Flux 0 or π in the extended Hubbard model on the frustrated diamond chain

Spin-½ electrons move on an infinite one-dimensional lattice with sites A, B and C in each cell. Each cell's bonds, with the far end's cell offset in brackets, are of two types:
  α (sides): A–B, A–C, B–A(1), C–A(1), with t = 1, V = 1
  β (short diagonals): B–C, with t = 0.5, V = 0.5
Coordination numbers are 4 for A, and 3 for B and C.

  H = Σ_bonds [−t T_ij + V n_i n_j] + Σ_sites U d_i,

with T_ij = Σ_σ (c†_iσ c_jσ + h.c.), n_i = n_i↑ + n_i↓ and d_i = n_i↑ n_i↓. Here U = 12. In a second model t has the opposite sign on B–C, in every cell. Which has the lower ground-state energy per site e, at n = 1/3, 2/3, 1, 4/3 and 5/3 electrons per site?

Bounds are rounded outwards (lower ones down, upper ones up). Gaps come from the printed numbers.

Only the product of signs around a ring matters. The mean diagonal element of the k-th power of the matrix −t_ij sums closed walks of k steps. For k = 2 to 5 it is 17/6, −2, 17.375 and −125/6 in the first model, and 17/6, 2, 17.375 and 125/6 in the second, so rings of three sites tell them apart.

Lower bounds come from Anderson's argument. In a symmetry-averaged state equivalent terms have equal means, so one cell of H − μ Σ n_i has the same mean as any cluster operator h with the same total coefficient for each type of term. That mean is at least the lowest level of h over all particle numbers. The equivalent sites are B ~ C. In the second model the symmetries may change signs of c, so within a type a hopping on a reversed bond counts with a minus sign. The coefficients are optimized on the sites A0 B0 C0 A1, and then on A0 B0 C0 A1 B1 C1 A2 B2, in 4 s a point. Sites are named by position, so B1 is site B of cell 1. Upper bounds are from matrix-product states of bond dimension up to 56. The gap between the two is given relative to the energy that the upper bound gains over uncorrelated sites, filled at random so as to minimize just the on-site terms.

For the first model at n = 1, with sites numbered from 1 as listed, the coefficients on four sites, at μ = 6, round to
  h = −4(T_12 + T_13 + T_24 + T_34)/4 − 0.5 T_23 + 12(d_1 + d_4)/2 + 24(d_2 + d_3)/2 + 4(n_1 n_2 + n_1 n_3 + n_2 n_4 + n_3 n_4)/4 + 0.5 n_2 n_3 − 6(n_1 + n_4)/2 − 12(n_2 + n_3)/2.
With 0, 1, 2, … electrons the lowest levels are about 0.00, −7.41, −12.98, −14.18, −14.818, −10.18, −4.33, 6.50, 18.00. The proved minimum gives e ≥ [−14.8180 + 6 × 3]/3 ≥ 1.0606.

For the second, the coefficients on four sites, at μ = 8, round to
  h = −4(T_12 + T_13 + T_24 + T_34)/4 + 0.5 T_23 + 12(d_1 + d_4)/2 + 24(d_2 + d_3)/2 + 4(n_1 n_2 + n_1 n_3 + n_2 n_4 + n_3 n_4)/4 + 0.5 n_2 n_3 − 8(n_1 + n_4)/2 − 16(n_2 + n_3)/2.
The levels are about 0.00, −8.50, −16.33, −19.18, −20.818, −17.18, −12.98, −4.41, 6.00. The proved minimum gives e ≥ [−20.8180 + 8 × 3]/3 ≥ 1.0606.

The table's other lower bounds, including all those on 8 sites, come from separate certificates that are not shown. Unless stated otherwise, what follows uses the better lower bound in each row.
n | model | lower bound, 4 sites | lower bound, 8 sites | upper bound | uncorrelated sites | gap
1/3 | first | −0.8322 | −0.7501 | −0.7069 | 0.1667 | 4.9%
1/3 | second | −0.6633 | −0.5878 | −0.5496 | 0.1667 | 5.3%
2/3 | first | −0.4808 | −0.4167 | −0.4003 | 0.6667 | 1.5%
2/3 | second | −0.3570 | −0.2748 | −0.2572 | 0.6667 | 1.9%
1 | first | 1.0606 | 1.1973 | 1.2115 | 1.5000 | 4.9%
1 | second | 1.0606 | 1.2032 | 1.2171 | 1.5000 | 4.9%
4/3 | first | 5.6728 | 5.7937 | 5.8504 | 6.6667 | 6.9%
4/3 | second | 5.4171 | 5.5817 | 5.6380 | 6.6667 | 5.5%
5/3 | first | 11.0179 | 11.0529 | 11.0618 | 12.1667 | 0.81%
5/3 | second | 10.9431 | 10.9897 | 11.0046 | 12.1667 | 1.3%

The second energy minus the first lies, at
  n = 1/3: between −0.5878 + 0.7069 = 0.1191 and −0.5496 + 0.7501 = 0.2005, so the first model is lower.
  n = 2/3: between −0.2748 + 0.4003 = 0.1255 and −0.2572 + 0.4167 = 0.1595, so the first model is lower.
  n = 1: between 1.2032 − 1.2115 = −0.0083 and 1.2171 − 1.1973 = 0.0198, so these bounds do not decide. The trial energies differ by 0.0056.
  n = 4/3: between 5.5817 − 5.8504 = −0.2687 and 5.6380 − 5.7937 = −0.1557, so the second model is lower.
  n = 5/3: between 10.9897 − 11.0618 = −0.0721 and 11.0046 − 11.0529 = −0.0483, so the second model is lower.
The 4-site bounds already decide n = 1/3, 2/3, 4/3 and 5/3. By continuity the two energies cross between n = 2/3 and 4/3.